Choosing N-representability conditions beyond P, Q and G: two C–H σ bonds and one Ge–C σ bond of methylgermane with its C–Ge bond stretched to 3.95 Å

Methylgermane (CH₆Ge, SMILES C[GeH3]), with its C–Ge bond stretched from 1.96 to 3.95 Å. Bond lengths in Å: C–H3, C–H5 1.09. We keep 6 electrons in 6 atom-centred combinations of RHF/def2-SVP orbitals, and freeze the other 38. They are 1 = sp(C→H5), 2 = s(H5), 3 = sp(C→H3), 4 = s(H3), 5 = sp(C→Ge), 6 = sp(Ge→C).

H = Σ h_pq E_pq + ½ Σ (pq|rs)(E_pq E_rs − δ_qr E_ps), where E_pq = a_p†a_q + b_p†b_q, and a and b annihilate up and down electrons. Our bounds are for this finite model, defined by these rounded integrals, with h_pq = h_qp, (pq|rs) = (qp|rs) = (rs|pq) and all others zero. Repulsion integrals under 6 were replaced by their mean field. All energies are in millihartree.
h11 = −2617, h22 = −2004, h33 = −2617, h44 = −2003, h55 = −2340, h66 = −1136, h12 = −401, h13 = −145, h14 = −69, h15 = −24, h16 = 4, h23 = −69, h24 = −30, h25 = 7, h26 = −7, h34 = −400, h35 = −24, h36 = 4, h45 = 13, h46 = −9, h56 = 2
(11|11) = 799, (11|22) = 499, (11|33) = 635, (11|44) = 373, (11|55) = 554, (11|66) = 164, (22|22) = 802, (22|33) = 373, (22|44) = 266, (22|55) = 348, (22|66) = 140, (33|33) = 799, (33|44) = 498, (33|55) = 553, (33|66) = 164, (44|44) = 802, (44|55) = 348, (44|66) = 140, (55|55) = 560, (55|66) = 190, (66|66) = 382
(12|12) = 16, (13|13) = 62, (14|14) = 6, (15|15) = 54, (23|23) = 6, (25|25) = 7, (34|34) = 16, (35|35) = 54, (45|45) = 7
(11|12) = 8, (11|13) = 26, (11|14) = 21, (11|15) = 6, (11|24) = −6, (11|34) = −20, (11|35) = −24, (11|45) = 13, (11|56) = −17, (22|12) = 28, (22|13) = 23, (22|14) = 13, (22|23) = −20, (22|24) = −8, (22|25) = −29, (22|26) = −7, (22|34) = −6, (22|35) = −21, (33|12) = −20, (33|13) = 26, (33|15) = −24, (33|23) = 21, (33|24) = −6, (33|25) = 13, (33|34) = 8, (33|35) = 6, (33|56) = −17, (44|12) = −6, (44|13) = 23, (44|14) = −20, (44|15) = −21, (44|23) = 13, (44|24) = −8, (44|34) = 28, (44|45) = −29, (44|46) = −7, (55|12) = −11, (55|14) = 14, (55|15) = 18, (55|23) = 14, (55|25) = 12, (55|34) = −11, (55|35) = 18, (55|45) = 12, (55|56) = −9, (66|15) = 8, (66|25) = 6, (66|35) = 8
(12|13) = 6, (13|14) = −6, (13|15) = −9, (13|23) = −6, (13|34) = 6, (13|35) = −9, (14|15) = 6, (15|35) = 14, (15|45) = 6, (23|35) = 6, (25|35) = 6

How cheaply can we bound the energy E of the lowest singlet to within 0.2? The variational 2-RDM (two-electron reduced density matrix) lower bound, or bootstrap, is a semidefinite program. Its unknowns are the one- and two-body moments (expectation values), and it minimizes ⟨H⟩ under conditions that the true state meets. The moments that it finds, the minimizer, need not be those of any state. They can be taken real, and averaged over spin rotations. We start with the sum rules ⟨N⟩ = 6, ⟨E_pq N⟩ = 6⟨E_pq⟩ and ⟨S²⟩ = 0, and with ⟨O†O⟩ ≥ 0 for every O that removes two electrons (the P condition), adds two (Q) or moves one (G). At each step we try further conditions, going on to larger ones, up to a limit, if none gains much. We shortlist them by their results, and from that list keep the cheapest that meets the target, or else the cheapest that gains at least two thirds as much as the best.

For orbital 1, say, α1 = a1†a1, β1 = b1†b1, α1′ = 1 − α1, n1 = E11, q1 = n1 − 1, S1 is its spin, and s1 projects on single occupation. A configuration lists the number of electrons in each orbital. The upper bound comes from a trial state, here the lowest singlet eigenvector, at −8972.413. Its main configurations, with their weights rounded down, are 111111 31.5%, 112011 13.9%, 201111 13.9%, 021111 8.4%, 110211 8.4%, 202011 5.4%. Numbers are computed in floating point unless they are called proved. Proved bounds are rounded outwards. Unproved energies and gains can be off by 1 in their last digit, as we round them so that they add up. Working uses the printed numbers, an expectation value given without working uses the unrounded moments, and a 0 may be a small number rounded.

Step 1. P, Q and G give −8977.784, which leaves a gap of 5.371. We show a few of the moments, rounded, in units of 10⁻⁴. We mostly pick ones that differ a lot from the trial state's, or that a test below depends on.
moment | meaning | trial state | minimizer
s6 | sp(Ge→C) singly occupied | 9325 | 9345
S1·S5 | spin correlation of sp(C→H5) and sp(C→Ge) | 216 | 364
S3·S4 | spin correlation of sp(C→H3) and s(H3) | −4334 | −4408
S3·S5 | spin correlation of sp(C→H3) and sp(C→Ge) | 218 | 367
S4·S6 | spin correlation of s(H3) and sp(Ge→C) | 198 | 338
E31 | an electron from sp(C→H5) to sp(C→H3) | −117 | −103
E31² | a pair from sp(C→H5) to sp(C→H3) | −68 | −148
Against the trial state, the minimizer changes the terms of H that move no electrons by −7.93. Among the others, it saves most on moving an electron from sp(C→H5) to sp(C→H3) (−0.66), then a pair from sp(C→H5) to sp(C→H3) (−0.50), then an electron from sp(C→Ge) to sp(Ge→C) (−0.26).

Erdahl's T1 condition is ⟨O†O + OO†⟩ ≥ 0 for any sum O of products of three annihilators. The three-body terms cancel. T2 is like T1, but for products of a creator followed by two annihilators. The negative eigenvalues of the whole T1 matrix, over spin orbitals, add up to −1478 in those units, with most weight on products of the orbitals 125 (7%), 345 (7%), 346 (6%) and 126 (6%). Those of T2 add up to −7365, led by 5†56 (3%), 6†56 (3%), 5†34 (2%) and 5†12 (2%).

To find the numbered tests, we scan thousands of simple inequalities at the minimizer, and pick a few that it breaks, favouring short ones with a large estimated gain. For contrast, we sometimes add one that it meets.

(1) This tests the amplitude for moving two electrons from s(H5) and sp(C→Ge) to sp(C→H5) and sp(Ge→C) with the T2 operators u = E26a6, v = E15a6 and w = E16a6, writing (u,v) for ⟨u†v + vu†⟩.
(u,u) = ⟨½ − ½ s6 − ½ q2q6⟩ = 5000 − ½(9345) − ½(−60) = 357.5
(v,v) = ⟨½ − ½ q1q5 − ½ q1q6 + ½ q5q6 − 2 S1·S5⟩ = 5000 − ½(−100) − ½(61) + ½(−658) − 2(364) = 3962.5
(w,w) = ⟨½ − ½ s6 − ½ q1q6⟩ = 5000 − ½(9345) − ½(61) = 297
(u,v) = ⟨½ E62E15⟩ = ½(−2436) = −1218
(u,w) = ⟨−½ E21q6⟩ = −½(−82) = 41
(v,w) = ⟨½ E65n6 + ½ E15E61⟩ = ½(2319) + ½(−2803) = −242
For O = 13u + 4v + w, (O,O) = 169(357.5) + 16(3962.5) + 297 + 104(−1218) + 26(41) + 8(−242) = −3427.5, which is impossible. The trial state gives 1731. Mixing in 3427.5/5158.5 ≈ 66% of the trial state would repair it, so alone it can close at most that much of the gap.

(2) This tests the spins and occupations of sp(C→H3), s(H3) and sp(C→Ge) with the T1 operators u = a3a4b5, v = a1b1a3 and w = a3b4a5.
(u,u) = ⟨α3α4β5 + α3′α4′β5′⟩ = ⟨¼ + ¼ q3q4 + ¼ q3q5 + ¼ q4q5 + ⅓ S3·S4 − ⅓ S3·S5 − ⅓ S4·S5⟩ = 2500 + ¼(−4083) + ¼(−97) + ¼(58) + ⅓(−4408) − ⅓(367) − ⅓(−364) ≈ −0.8, which is already impossible
(v,v) = ⟨α1β1α3 + α1′β1′α3′⟩ = ⟨½ − ½ s1 + ½ q1q3⟩ = 5000 − ½(5881) + ½(−108) = 2005.5
(w,w) = ⟨α3β4α5 + α3′β4′α5′⟩ = ⟨¼ + ¼ q3q4 + ¼ q3q5 + ¼ q4q5 − ⅓ S3·S4 + ⅓ S3·S5 − ⅓ S4·S5⟩ = 2500 + ¼(−4083) + ¼(−97) + ¼(58) − ⅓(−4408) + ⅓(367) − ⅓(−364) = 3182.5
(u,v) = ⟨a4†b5†b1a1⟩ = ⟨½ E41E51⟩ = ½(−193) = −96.5
(u,w) = ⟨−a4†b5†b4a5⟩ = ⟨⅔ S4·S5⟩ = ⅔(−364) ≈ −243
(v,w) = ⟨−a5†b4†b1a1⟩ = ⟨−½ E41E51⟩ = −½(−193) = 96.5
For O = 17u + v + w, (O,O) = 289(−0.8) + 2005.5 + 3182.5 + 34(−96.5) + 34(−243) + 2(96.5) ≈ −6393, which is impossible. The trial state gives 2863.

Braces limit O to some orbitals. Three sets in braces give the orbitals for each of O's three factors. Doublet or quartet limits O to that spin. We can ask that a few orbitals have a positive reduced density matrix, with only the electron numbers and spins that the other orbitals can complete. Its higher moments are new unknowns, shared with any other condition on those orbitals.
A condition's cost is its number of Lagrange multipliers: one for an equation or inequality, and r(r + 1)/2 for each spin block with r rows, which makes 2034 for P, Q and G. Its least eigenvalue is that of its matrix at the current minimizer, in the moments' units, with a row for each distinct product of operators. Its gain is the rise in the bound when we add it and solve again. A density matrix has a row for each allowed state. Higher moments are chosen to make the least eigenvalue as large as possible, even where kept conditions share them.
To search for good orbitals for a type of condition, we estimate the gains of many choices, solve with up to three of the most promising, and list the best. Other candidates may just take the orbitals of a numbered test. In all we solve with 14 conditions, and list 8.
condition | cost | least eigenvalue | gain
(1) alone | 1 | – | 0.202
(1) with any coefficients | 6 | −19 | 0.218
T1 on {5}{1,3}{2,4} | 46 | −34 | 1.448
doublet T1 on {5}{2,4}{1,3,6} | 78 | −35 | 1.451
quartet T1 | 210 | −12 | 0.244
T1 on {1,3,4,5} | 220 | −44 | 1.128
density matrices of all pairs | 225 | −0.78 | 0.036
T2 on {1,2,5}†{1,2}{1,5} | 276 | −42 | 0.906
We keep T1 on {5}{1,3}{2,4}, and the gap falls to 3.923.

Step 2.
moment | meaning | trial state | minimizer
q5q6 | excess electrons in sp(C→Ge) times excess electrons in sp(Ge→C) | −672 | −702
S2·S5 | spin correlation of s(H5) and sp(C→Ge) | −229 | −293
S4·S5 | spin correlation of s(H3) and sp(C→Ge) | −230 | −292
E65 | an electron from sp(C→Ge) to sp(Ge→C) | 4936 | 5046
E51E63 | electrons from sp(C→H5) to sp(C→Ge) and from sp(C→H3) to sp(Ge→C) | 7 | 279

The negative eigenvalues of T1 add up to −1223, led by 123 (5%), 134 (5%), 125 (5%) and 345 (5%). Those of T2 add up to −5613, led by 5†12 (2%), 5†34 (2%), 6†34 (2%) and 6†12 (2%).

(3) This tests the amplitude for moving two electrons from sp(C→H5) and sp(C→H3) to sp(C→Ge) and sp(Ge→C) with the T1 operators u = a5a6b6, v = a1b3a6 and w = b1a3a6.
(u,u) = ⟨α5α6β6 + α5′α6′β6′⟩ = ⟨½ − ½ s6 + ½ q5q6⟩ = 3
(v,v) = ⟨α1β3α6 + α1′β3′α6′⟩ = ⟨¼ + ¼ q1q3 + ¼ q1q6 + ¼ q3q6 − ⅓ S1·S3 + ⅓ S1·S6 − ⅓ S3·S6⟩ = 2478
(w,w) = ⟨β1α3α6 + β1′α3′α6′⟩ = ⟨¼ + ¼ q1q3 + ¼ q1q6 + ¼ q3q6 − ⅓ S1·S3 − ⅓ S1·S6 + ⅓ S3·S6⟩ = 2478
(u,v) = ⟨−a5†b6†b3a1⟩ = ⟨−⅓ E51E63 − ⅙ E61E53⟩ = −138
(u,w) = ⟨a5†b6†b1a3⟩ = ⟨⅙ E51E63 + ⅓ E61E53⟩ = 137
(v,w) = ⟨−a1†b3†b1a3⟩ = ⟨⅔ S1·S3⟩ = 65
For O = 20u + v − w, (O,O) = 400(3) + 2478 + 2478 + 40(−138) − 40(137) − 2(65) = −4974, which is impossible. The trial state gives 5006. So alone it can close at most 4974/9980 ≈ 50% of the gap.

T2′ extends T2 by letting each of its two squares add its own single annihilators, on any of the same orbitals, to O.
We solve with 24 conditions, and list 11.
condition | cost | least eigenvalue | gain
(3) alone | 1 | – | 0.036
T1 on {6}{1,5}{3,6} | 24 | −18 | 0.096
T2 on {1,2}†{5,6}{5,6} | 39 | −10 | 0.021
T1 on {6}{1,5,6}{3,5,6} | 61 | −30 | 0.268
doublet T1 on {5}{2,4}{1,3,6} | 78 | −2.2 | 0.079
T2′ on {1,2} | 81 | 4.5 | 0.000
density matrix of {1,2,5} | 105 | −1.0 | 0.290
T1 on {1,2,3,4} | 220 | −21 | 0.528
doublet T1 on {5}{2,4,6}{1,2,3,5,6} | 276 | −32 | 0.550
T2 on {1,2,3,4,5,6}†{2}{1,2,5} | 543 | −21 | 0.479
T1 on {1,6}{1,2,3,5}{2,3,5,6} | 573 | −37 | 0.849
The last addition has cut the gain of doublet T1 on {5}{2,4}{1,3,6} from 1.451 to 0.079. We keep T1 on {1,6}{1,2,3,5}{2,3,5,6}, and the gap falls to 3.074.

Step 3.
moment | meaning | trial state | minimizer
S3·S5 | spin correlation of sp(C→H3) and sp(C→Ge) | 218 | 269
S4·S5 | spin correlation of s(H3) and sp(C→Ge) | −230 | −286
S4·S6 | spin correlation of s(H3) and sp(Ge→C) | 198 | 243
E31 | an electron from sp(C→H5) to sp(C→H3) | −117 | −107
E65 | an electron from sp(C→Ge) to sp(Ge→C) | 4936 | 4983

The negative eigenvalues of T1 add up to −717, led by 345 (6%), 124 (6%), 134 (6%) and 346 (4%). Those of T2 add up to −3098, led by 5†34 (3%), 3†34 (2%), 4†34 (2%) and 5†36 (2%).

(4) An odd number of electrons in sp(C→H5), s(H5) and sp(C→Ge) leaves a net spin. With Y = q1 + q2 + q5 and T = S1 + S2 + S5, Y + 2Tz is odd, so its square is at least 1, and averaging over rotations gives 3Y² + 4T² ≥ 3.
⟨Y²⟩ = ⟨3 − s1 − s2 − s5 + 2 q1q2 + 2 q1q5 + 2 q2q5⟩ = 30000 − 5846 − 5872 − 9240 + 2(−4111) + 2(−100) + 2(61) = 742
⟨T²⟩ = ⟨¾ s1 + ¾ s2 + ¾ s5 + 2 S1·S2 + 2 S1·S5 + 2 S2·S5⟩ = ¾(5846) + ¾(5872) + ¾(9240) + 2(−4368) + 2(232) + 2(−249) = 6948.5
⟨3Y² + 4T² − 3⟩ = 3(742) + 4(6948.5) − 30000 = 20, so it holds. The trial state gives 77.

We solve with 12 conditions, and list 5.
condition | cost | least eigenvalue | gain
doublet T1 on {2,3}{3,4}{1,2,5} | 190 | −16 | 0.397
doublet T1 on {5}{2,4,6}{1,2,3,5,6} | 276 | −13 | 0.161
T2 on {3,4,5,6}†{3,5}{4,5} | 484 | −12 | 0.242
T2′ on {3,4,5} | 606 | −12 | 0.238
T1 on {1,2,3}{2,3,4}{1,3,4,5} | 650 | −26 | 1.334
We keep T1 on {1,2,3}{2,3,4}{1,3,4,5}, and the gap falls to 1.740.

Step 4.
moment | meaning | trial state | minimizer
S3·S5 | spin correlation of sp(C→H3) and sp(C→Ge) | 218 | 255
S4·S5 | spin correlation of s(H3) and sp(C→Ge) | −230 | −271
S4·S6 | spin correlation of s(H3) and sp(Ge→C) | 198 | 237
E31 | an electron from sp(C→H5) to sp(C→H3) | −117 | −101
E65 | an electron from sp(C→Ge) to sp(Ge→C) | 4936 | 5013
Against the trial state, the minimizer changes the terms of H that move no electrons by −1.26. Among the others, it saves most on moving an electron from sp(C→Ge) to sp(Ge→C) (−0.97), then an electron from sp(C→H5) to sp(C→H3) (−0.35).

The negative eigenvalues of T1 add up to −445, led by 346 (8%), 345 (6%), 356 (6%) and 456 (6%). Those of T2 add up to −2138, led by 5†36 (4%), 6†45 (4%), 6†56 (3%) and 5†34 (3%).

Three-positivity is ⟨O†O⟩ ≥ 0 for every O with terms of degree one and three, with the three-body moments as new unknowns.
We solve with 20 conditions, and list 10.
condition | cost | least eigenvalue | gain
T2′ on {3,5,6}†{4}{3,4} | 159 | −0.79 | 0.001
doublet T1 on {2,3}{3,4}{1,2,5} | 190 | 0.44 | 0.000
T2′ on {3,4,5} | 606 | −4.5 | 0.025
doublet T1 on {3,5,6}{2,4,5,6}{3,4,5,6} | 630 | −24 | 0.251
T1 on {3,5,6}{2,3,4,6}{3,4,5,6} | 685 | −24 | 0.253
T1 on {1,3,4,5,6} | 875 | −27 | 0.321
three-positivity on {3,4,5} | 1094 | −5.9 | 0.064
quartet T2 on {1,2,3,4,5}†{1,4,5,6}{3,4,5,6} | 1275 | −21 | 0.273
all of T1 | 2695 | −33 | 0.860
T2 on {1,3,4,5,6}†{4,5,6}{3,4,5,6} | 3315 | −30 | 0.244
We keep all of T1, and the gap falls to 0.880.

Step 5.
moment | meaning | trial state | minimizer
q6 | excess electrons in sp(Ge→C) | −85 | −66
S2·S5 | spin correlation of s(H5) and sp(C→Ge) | −229 | −246
S4·S5 | spin correlation of s(H3) and sp(C→Ge) | −230 | −248
E31 | an electron from sp(C→H5) to sp(C→H3) | −117 | −106
E65 | an electron from sp(C→Ge) to sp(Ge→C) | 4936 | 4940

The negative eigenvalues of T2 add up to −328, led by 4†34 (4%), 2†12 (4%), 3†34 (4%) and 1†12 (4%).

We solve with 10 conditions, and list 6.
condition | cost | least eigenvalue | gain
density matrices of {1,3,4,5} and {2,3,4,5} | 1720 | −0.12 | 0.220
T2′ on {1,2,3,5} | 2928 | −3.8 | 0.049
T2 on {1,3,4,5,6}†{3,4,5,6}{3,4,5,6} | 3705 | −1.7 | 0.010
quartet T2 | 4095 | −5.3 | 0.222
T2′ on {1,2,3,4,5}†{1,2,4}{1,2,3,4} | 4120 | −3.2 | 0.024
T2′ on {1,2,3,4,5} | 10455 | −12 | 0.294
We keep the density matrices of {1,3,4,5} and {2,3,4,5}, and the gap falls to 0.660.

Step 6.
moment | meaning | trial state | minimizer
q6 | excess electrons in sp(Ge→C) | −85 | −74
S2·S5 | spin correlation of s(H5) and sp(C→Ge) | −229 | −238
S2·S6 | spin correlation of s(H5) and sp(Ge→C) | 196 | 205
E31 | an electron from sp(C→H5) to sp(C→H3) | −117 | −109
E65 | an electron from sp(C→Ge) to sp(Ge→C) | 4936 | 4949

The whole T1 matrix has hardly any negative part. The negative eigenvalues of T2 add up to −240, led by 5†66 (7%), 6†55 (6%), 2†12 (5%) and 6†56 (4%).

condition | cost | least eigenvalue | gain
quartet T1 | 210 | 0 | 0.000
T2′ on {1,2,3,5,6}†{1,3,5,6}{1,2,3,5,6} | 9790 | −9.8 | 0.252
T2′ on {1,2,3,4,5} | 10455 | −7.1 | 0.146
We keep T2′ on {1,2,3,5,6}†{1,3,5,6}{1,2,3,5,6}, and the gap falls to 0.408.

Step 7.
moment | meaning | trial state | minimizer
S3·S6 | spin correlation of sp(C→H3) and sp(Ge→C) | −236 | −247
S4·S5 | spin correlation of s(H3) and sp(C→Ge) | −230 | −239
S4·S6 | spin correlation of s(H3) and sp(Ge→C) | 198 | 207
E31 | an electron from sp(C→H5) to sp(C→H3) | −117 | −113
E65 | an electron from sp(C→Ge) to sp(Ge→C) | 4936 | 4953
Against the trial state, the minimizer changes the terms of H that move no electrons by −0.54. Among the others, it saves most on moving an electron from sp(C→Ge) to sp(Ge→C) (−0.21), then an electron from sp(C→H5) to sp(C→H3) (−0.10), then an electron from sp(C→H5) to s(H3) (−0.06).

The negative eigenvalues of T2 add up to −133, led by 5†66 (7%), 6†55 (4%), 6†56 (4%) and 4†34 (3%).

condition | cost | least eigenvalue | gain
T2 on {1,2,3,4,5,6}†{5,6}{1,2,3,4,6} | 8040 | −5.3 | 0.076
T2′ on {1,2,3,4,5} | 10455 | −6.1 | 0.077
T2′ on {3,4,5,6}†{3,4,5,6}{1,2,3,5,6} | 10912 | −2.2 | 0.026
all of T2 | 27531 | −5.9 | 0.338
We keep all of T2, and the gap falls to 0.070.

These seven additions cost 43005, and meet the target. Leaving out each addition in turn would lose 0.000, 0.000, 0.000, 0.002, 0.003, 0.000 and 0.338. So T2′ on {1,2,3,5,6}†{1,3,5,6}{1,2,3,5,6}, the costliest that the target can spare, could now be dropped, which would save 9790 and leave a gap of 0.070. For comparison, P, Q and G would leave 0.880 with all of T1 at a cost of 2695, or 0.076 with all of T2′ at a cost of 30201.

For the conditions that we kept, the Lagrange multipliers write H as a constant plus terms with nonnegative expectation values (a sum-of-squares certificate, too long to print). Rounding them and the trial state, checking in exact arithmetic and rounding the result outwards proves −8972.484 ≤ E ≤ −8972.413.
Evaluating the certificate in the trial state shows where the remaining gap is, rounded so as to add up: 0.001 in Q, 0.032 in G, 0.004 in all of T1, 0.003 in the density matrices of {1,3,4,5} and {2,3,4,5} and 0.030 in all of T2. The other conditions have under 0.001 each.